Boundary terms in a cluster bound for the Hubbard model on a two-dimensional net with hexagons and four sites per cell at n = 5/8

Spin-½ electrons move on an infinite two-dimensional lattice with sites A, B, C and D in each cell. Each cell's bonds, with the far end's cell offset in brackets, are of four types:
  α: A–B
  β: B–C, C–A(1,1)
  γ: C–D, C–D(1,0)
  δ: C–C(0,1)
Coordination numbers are 2 for A, B and D, and 6 for C.

  H = −Σ_bonds t T_ij + Σ_sites U d_i,

with T_ij = Σ_σ (c†_iσ c_jσ + h.c.), n_i = n_i↑ + n_i↓ and d_i = n_i↑ n_i↓. Here t = 1 and U = 1. There are n = 5/8 electrons per site, or 5/2 per cell, and e is the ground-state energy per site.

Take the cluster C00 D00 A01 B01 C01, with sites numbered 1 to 5 in that order. Sites are named by position, so B10 is site B of cell (1,0). Which equalities between the means of equivalent operators raise its lower bound on e most, starting from equal weights?

Bounds are rounded outwards (lower ones down, upper ones up). Gaps and percentages come from the printed numbers.

Averaging a ground state over the lattice's symmetries keeps its energy and gives equivalent terms equal means. The equivalent sites are A ~ B. So if a cluster operator h has the same total coefficient, for each type of term, as one cell of H − μ Σ n_i, then 4e − 2.5μ = ⟨h⟩, which is at least the lowest level λ of h over all sectors of particle number and Sᶻ. Each bound has its own best μ, and a cluster's means refer to a mixture of the lowest states of h with the right density. The cluster has the bonds α 34, β 45, γ 12, δ 15. Equal weights give
  h = −(T_15 + T_34) − 2(T_12 + T_45) + (d_2 + d_3 + d_4) + 0.5(d_1 + d_5) − μ[(n_2 + n_3 + n_4) + 0.5(n_1 + n_5)],
and e ≥ −1.8216 at μ ≈ −1.75. The largest sector has 100 states. Some of the means that should agree are (uncertified)
  d_3 0.003, d_4 0.107;
  d_1 0.264, d_5 0.220;
  n_3 0.144, n_4 0.708;
  n_1 1.059, n_5 0.968.

Upper bounds come from trial states. Uncorrelated sites, filled at random so as to minimize just the on-site terms, have energy 0. A Hartree–Fock state with no appreciable local spins and about equal densities on equivalent sites gives e ≤ −1.1355. Separate strips holding 8/9 of the bonds, in matrix-product states of bond dimension 120, give e ≤ −1.0441. A gap is the distance from a lower bound to −1.1355, relative to the energy 1.1355 gained over the uncorrelated sites.

If operators F and G are equivalent in the lattice, a multiple of F − G may be added to h, and the best one forces ⟨F⟩ = ⟨G⟩. We write X_ij = Σ_σ (c†_iσ c_jσ + h.c.) n_i,−σ. For the five types of operator whose means disagree most, among simple ones on up to three orbitals, imposing just the most violated relation gives
  n_4 − n_3, with mean 0.564: e ≥ −1.7342;
  X_43 − X_34, with mean 0.165: e ≥ −1.7800;
  d_4 − d_3, with mean 0.104: e ≥ −1.7749;
  n_1 − n_5, with mean 0.091: e ≥ −1.8201;
  d_1 − d_5, with mean 0.044: e ≥ −1.8205.
Each step below makes such trials and keeps the best, reoptimizing all coefficients. An arrow is a translation, and ~ another symmetry.
step | F | G | their sites | ⟨F⟩, ⟨G⟩ before | both after | lower bound | its rise as a share of the starting gap
1 | n_4 | n_3 | B01 ~ A01 | 0.708, 0.144 | 0.472 | −1.7342 | 13%
2 | n_1 | n_5 | C00 → C01 | 1.038, 0.873 | 0.960 | −1.7298 | 0.6%
3 | d_4 | d_3 | B01 ~ A01 | 0.046, 0.025 | 0.041 | −1.7277 | 0.3%
4 | X_15 | X_51 | C00 C01 ~ C01 C00 | 0.460, 0.456 | 0.458 | −1.7277 | 0%

Step 4 brings in operators that h did not contain. Rounded to three decimals, the final certificate, at μ = −1.661, adds to h
  1.005(n_4 − n_3) + 0.206(n_1 − n_5) + 0.74(d_4 − d_3) + 0.023(X_15 − X_51).
With 0, 1, 2, … electrons the lowest levels are about 0.00, −1.39, −2.63, −2.758, −2.758, −1.91, −0.91, 2.81, 6.87, 11.69, 17.29. The proved minimum gives e ≥ [−2.7584 − 1.661 × 2.5]/4 ≥ −1.7278. A separate certificate, not shown, has less rounded coefficients, and its own minimum over all particle numbers gives −1.7277.

Optimizing the weights of H's terms imposes 4 relations and gives −1.7277. Whole families add next to nothing to that. The trials were of X_ij and n_i d_j, alone and in combination.

The gap 0.5922 of the best bound splits among the terms of H by the difference of their uncertified means:
term | coefficient per site | mean in the bound | in the best trial state | part of the gap
d_i on A and B | 0.5 | 0.041 | 0.094 | 0.027
d_i on C | 0.25 | 0.216 | 0.192 | −0.006
d_i on D | 0.25 | 0.074 | 0.040 | −0.009
T_ij on α bonds | −0.25 | 0.850 | 1.023 | −0.043
T_ij on β bonds | −0.5 | 1.257 | 0.905 | 0.176
T_ij on γ bonds | −0.5 | 1.489 | 0.797 | 0.346
T_ij on δ bonds | −0.25 | 0.940 | 0.535 | 0.101

Result: −1.7277 ≤ e ≤ −1.1355, a gap of 52%. The lower bound comes from the separate certificate for step 4.